Two equal rooms joined by three doors

The hard box 0 < x < 20, 0 < y < 12 has a thin hard wall at x = 10, open for 0 < y < 1, 7 < y < 9 and 10 < y < 12. Bound the lowest levels of the continuum −∇².

Bounds, including those on the lowest level's shift, are rounded outwards (lower ones down, upper ones up). Gaps and the shift come from the printed numbers.

Without the wall, the first levels are 17π²/1800 = 0.09321 and 61π²/3600 = 0.16723496. With the doors shut, the first is 61π²/3600 = 0.16723496. At energy E, the mode sin qy with q = mπ/12 has κ = √(q² − E), and with unit value at the wall and zero at both ends, its slope drops there by D = 2κ coth 10κ.

Weinstein's method lowers the levels by relaxing ψ = 0 on the wall to the single condition ∫gψ dy = 0. Take g = −1 on (1, 1.25), 3 on (1.25, 6.75), 12 on (6.75, 7), 8 on (9, 9.25), 3 on (9.25, 9.75) and 5 on (9.75, 10), so that G = ∫g sin qy dy = [−cos(q) + 4 cos(5q/4) + 9 cos(27q/4) − 12 cos(7q) + 8 cos(9q) − 5 cos(37q/4) + 2 cos(39q/4) − 5 cos(10q)]/q. At E = 0.16:

m | κ | D | G | G²/D ≤
1 | 0.302425i | −5.131 | 18.875 | −69.43
2 | 0.33787 | 0.6773 | 3.815 | 21.49
3 | 0.6759 | 1.352 | 1.654 | 2.03
4 | 0.9678 | 1.936 | −1.132 | 0.67
5 | 1.2464 | 2.493 | 1.827 | 1.34
6 | 1.519 | 3.038 | 0.058 | 0.01
7 | 1.7884 | 3.577 | −6.772 | 12.83
8 | 2.056 | 4.112 | 4.395 | 4.70
9 | 2.322 | 4.644 | −2.301 | 1.15
10 | 2.5873 | 5.175 | −5.250 | 5.33

The later terms add at most 12.72, for a total of at most −7.16. A negative total means that the constraint removes the one level below E, so λ₁ ≥ 0.16. From above, let ψ solve −∇²ψ = Eψ in each room. Across the doors it is piecewise linear, with 0 at the ends and 0 at 0.5, 6 at 7.5, 6 at 8, 5 at 8.5, 2 at 10.5 and 2 at 11. Its transform is F = [−12 sin(7q) + 12 sin(15q/2) + 2 sin(8q) + 8 sin(17q/2) − 10 sin(9q) − 4 sin(10q) + 4 sin(21q/2) + 2 sin(11q)]/q². At E = 0.164:

m | κ | D | F | F²D ≤
1 | 0.3089678i | −11.892 | 8.0484 | −770.3
2 | 0.3319 | 0.6655 | −8.422 | 47.3
3 | 0.6729 | 1.346 | 1.610 | 3.5
4 | 0.9657 | 1.931 | 4.625 | 41.4
5 | 1.245 | 2.490 | −3.889 | 37.7
6 | 1.5177 | 3.035 | −2.293 | 16.0
7 | 1.7873 | 3.575 | 6.935 | 172.0
8 | 2.055 | 4.110 | −5.528 | 125.6
9 | 2.321 | 4.642 | 0.289 | 0.4
10 | 2.5865 | 5.173 | 3.2844 | 55.9

The later terms add at most 123.5, for a total of at most −147. This has the sign of ∫|∇ψ|² − Eψ², so λ₁ ≤ 0.164. With several functions of each kind the sums become matrices, whose negative eigenvalues count the levels. The first row below starts afresh, with a constant g on each piece of wall and a single hat function in each door, and later rows subdivide these, most finely near the wall's tips. Levels that the first row already fixes to within 0.05% are left out.

functions g, ψ | λ₁ | λ₃ | λ₅ | λ₁'s gap/shift | time
2, 3 | 0.1572 to 0.1640 | 0.342 to 0.369 | 0.422 to 0.450 | 146% | 80 ms
10, 10 | 0.16219 to 0.16289 | 0.3644 to 0.3663 | 0.4421 to 0.4450 | 15% | 0.1 s
20, 20 | 0.16248 to 0.16265 | 0.3654 to 0.3659 | 0.4433 to 0.4441 | 3.6% | 0.2 s
42, 44 | 0.162558 to 0.162575 | 0.3656 to 0.3658 | 0.4436 to 0.4437 | 0.36% | 0.6 s

The shift of λ₁ from the shut room is 0.004659 to 0.004677, and the table divides by the first. This shift is also the splitting from the lowest odd state, since that ignores the doors.